The mixture A₄B₃C in a three-dimensional trap, with Gaussian forces

Four bosons A of mass 4, three bosons B of mass 1 and one particle C of mass 6 move in ℝ³, each with p²/2m + ½mx² (ħ = ω = 1). A pair at distance r has V = 0 for AA, V = exp(−r²/2.25) for AB, V = exp(−r²/2.25) for AC, V = 0 for BB and V = −1.5 exp(−r²/2.25) for BC. E is the ground-state energy.

Bounds, including those on the pairs' levels, are rounded outwards (lower ones down, upper ones up); a tiny safety margin can shift even round values. The gap and percentages come from the printed numbers.

The total mass is 16 + 3 + 6 = 25. Post's identity makes H − 3/2 a sum of pair terms ½wp² + ½kr² + V, with k = mm′/25 and w = (m + m′)²/(25mm′). Bazley's projection certifies their levels.
pair | number | k | w | √(wk) | first order | level ≥
AA | 6 | 16/25 | 4/25 | 0.3200 | 0.4800 + 0 | 0.4799
AB | 12 | 4/25 | 1/4 | 0.2000 | 0.3000 + 0.5154 | 0.6642
AC | 4 | 24/25 | 1/6 | 0.4000 | 0.6000 + 0.7750 | 1.3403
BB | 3 | 1/25 | 4/25 | 0.08000 | 0.1200 + 0 | 0.1199
BC | 3 | 6/25 | 49/150 | 0.2800 | 0.4200 − 0.8016 | −0.5386
So E ≥ 1.5 + 6 × 0.4799 + 12 × 0.6642 + 4 × 1.3403 + 3 × 0.1199 − 3 × 0.5386 = 16.4549.

The internal kinetic energy of A₄ and B₃ can be reshared, since any normalized mix of pᵢ − P/N, pⱼ − P′/N′ and two species' relative momentum is conjugate to r, with P and P′ their total momenta. A share s from N bosons of total mass M gives like pairs w = 4s/M, and n unlike pairs √w = Σ√(s(N − 1)²/Mn) + √((M + M′)²/25MM′n). A gives 0.811 (was 16/25) to AA, 0.049 (was 3/25) to AB and 0.14 (was 6/25) to AC; B gives 0.183 (was 16/25) to AB, 0.106 (was 3/25) to BB and 0.711 (was 6/25) to BC (0.43 s to optimize).
pair | w, rounded down | √(wk) | first order | level ≥
AA | 0.811 × 1/4 ≥ 0.20275 | 0.3602 | 0.5403 + 0 | 0.5403
AB | [√(0.049 × 3/64) + √(0.183 × 1/9) + √(361/14400)]² ≥ 0.12169 | 0.1395 | 0.2093 + 0.6118 | 0.6120
AC | [√(0.14 × 9/64) + √(121/2400)]² ≥ 0.13311 | 0.35747 | 0.5362 + 0.7948 | 1.2965
BB | 0.106 × 4/3 ≥ 0.14133 | 0.07519 | 0.1128 + 0 | 0.1127
BC | [√(0.711 × 4/9) + √(3/50)]² ≥ 0.65139 | 0.3954 | 0.5931 − 0.6579 | −0.2052
Now E ≥ 1.5 + 6 × 0.5403 + 12 × 0.6120 + 4 × 1.2965 + 3 × 0.1127 − 3 × 0.2052 = 16.9943.

From above take exp(−½Σar²), with a = 0.69 for AA, 0.023 for AB, 0.61 for AC, 0.061 for BB and 0.51 for BC. A pair has ⟨r²⟩ = (3/2)R and ⟨exp(−r²/2.25)⟩ = (1 + R/2.25)^(−3/2), where R is its resistance in a network of conductances a. Modes within A have stiffness 4 × 0.69 + 3 × 0.023 + 1 × 0.61 = 3.439 and within B have stiffness 4 × 0.023 + 3 × 0.061 + 1 × 0.51 = 0.785. Energies are rounded up.
pair | R | (3/4)a(1/m + 1/m′) | (3/4)kR | ⟨V⟩ | all such pairs
AA | 2/3.439 ≈ 0.5816 | 0.2588 | 0.2792 | 0 | 3.2280
AB | (3/4)/3.439 + (2/3)/0.785 + 1/1.21635 ≈ 1.8895 | 0.0216 | 0.2268 | 0.4008 | 7.7904
AC | (3/4)/3.439 + 1/2.67382 ≈ 0.59208 | 0.1907 | 0.4263 | 0.7044 | 5.2856
BB | 2/0.785 ≈ 2.548 | 0.0915 | 0.0765 | 0 | 0.5040
BC | (2/3)/0.785 + 1/1.778 ≈ 1.4117 | 0.4463 | 0.2542 | −0.7225 | −0.0660
With the centre of mass, E ≤ 18.2420.

So 16.9943 ≤ E ≤ 18.2420. The gap 1.2477 is 13% of the trial state's Σ|⟨V⟩| = 9.79, and resharing closed 30% of Post's. Gaussians of the unrounded widths overshoot the reshared levels by totals of 0.0022 for AA, 0.7668 for AB, 0.0113 for AC, 0.0162 for BB and 0.2489 for BC, leaving 0.2023 for the trial state's extra kinetic energy and rounding. Repulsion wins, as E is above the free 12.

Changing only AB gives:
V for AB | A's share to AB | Post | reshared | upper
−exp(−r²/2.25) | 0.372 | 4.657 | 5.017 | 5.216
0.5 exp(−r²/2.25) | 0.048 | 14.720 | 15.218 | 15.597
2 exp(−r²/2.25) | 0.07 | 18.370 | 18.807 | 22.298